Diffusion coefficient of a generalized exclusion process with up to 3 particles a site

Each site of an infinite chain holds 0 to 3 particles. Strings of adjacent sites change at these rates:
10 ⇌ 01: 2 both ways
11 ⇌ 02: 1 both ways
12 ⇌ 03: 4 both ways
20 ⇌ 11: 1 both ways
21 ⇌ 12: 2 both ways
22 ⇌ 13: 3 both ways
30 ⇌ 21: 4 both ways
31 ⇌ 22: 3 both ways
32 ⇌ 23: 4 both ways
In equilibrium the sites are independent, and 0, 1, 2, 3 have probabilities 1/4, 1/4, 1/4, 1/4. Particles are conserved, so there is no gap: if nothing else is conserved, hydrodynamics predicts that a wave of small wave number k relaxes at the rate Dk². Bound the Green–Kubo coefficient D.

Bounds are rounded outwards (lower ones down, upper ones up). Percentages come from the printed bounds, and the one after “at least” is rounded down.

The density is 3/2, and the particle number's variance per site is χ = 5/4. By the Varadhan–Spohn formula, Dχ is the infimum of ΣPc(d + δG)². The sum is over the forward moves, of probability P, rate c and particle displacement d, and δG is the change in any weighted count G of local patterns. G = 0 gives Dχ ≤ (1/16)(2) + (1/16) + (1/16)(4) + (1/16) + (1/16)(2) + (1/16)(3) + (1/16)(4) + (1/16)(3) + (1/16)(4) = 3/2, so D ≤ 6/5.

Upper bounds. Let N count a pattern, with * for any site. Scaling one count optimally removes b²/A, where b = ΣPc·d·δG and A = ΣPc·δG². For G = N(13) − N(31), the flux Pc splits by (d, δG) as (1, −2): 3/128, (1, −1): 9/32, (1, 0): 13/16, (1, 1): 3/8, (1, 2): 1/128. The distinct gains from a pattern of up to 2 sites that contains no 0, alone or less its mirror image:
G | b | A | D ≤
N(12) | −1/32 | 47/64 | 1.199
N(13) | 1/32 | 71/128 | 1.199
N(12) − N(21) | −1/16 | 63/64 | 1.197
N(13) − N(31) | 1/16 | 25/32 | 1.196
Together, N(13) − N(31), N(23) − N(32) and N(12) − N(21) have A = [[50,−33,−35], [−33,59,38], [−35,38,63]]/64 and b = (1/16, 0, −1/16). The weights −A⁻¹b = (−0.0966, −0.0987, 0.0694) remove b·A⁻¹b, and give D ≤ 1.192.

Lower bounds. Take other reversible rates a, of either sign, on the same moves, such that forward minus backward rates in a window equal h(window less its last site) − h(window less its first). Then ΣPa·δG = 0 for every G, and Cauchy–Schwarz gives Dχ ≥ (ΣPad)²/Σ(Pa²/c).
With each rule padded to 2 sites, take a = 3 for 10→01, 1 for 11→02, 6 for 12→03, 1 for 20→11, 4 for 21→12, 3 for 22→13, 6 for 30→21, 3 for 31→22, 5 for 32→23. Then h = 3[1] + [2] + 6[3], where brackets test a pattern. So Dχ ≥ (2)²/(179/64), and D ≥ 1.144.

Optimizing over all patterns, or all such rates, within a window:
sites | independent choices of a | D ≥ | D ≤ | seconds
2 | 3 | 1.145 | 1.1918 | <0.01
3 | 3 | 1.145 | 1.1912 | 0.06
4 | 24 | 1.1888 | 1.1911 | 1
5 | 78 | 1.1895 | – | 1

So 1.1895 ≤ D ≤ 1.1911, a width of 0.13% of the upper bound. The uncorrelated estimate G = 0 is too high by at least 0.74%. With the same rates at other densities (a on 4 sites, G on 3):
density | bound from G = 0 | D ≥ | D ≤
51/410 | 1.497 | 1.494 | 1.495
9/20 | 1.124 | 1.116 | 1.118
51/20 | 2.000 | 1.993 | 1.995
1179/410 | 3.047 | 3.044 | 3.045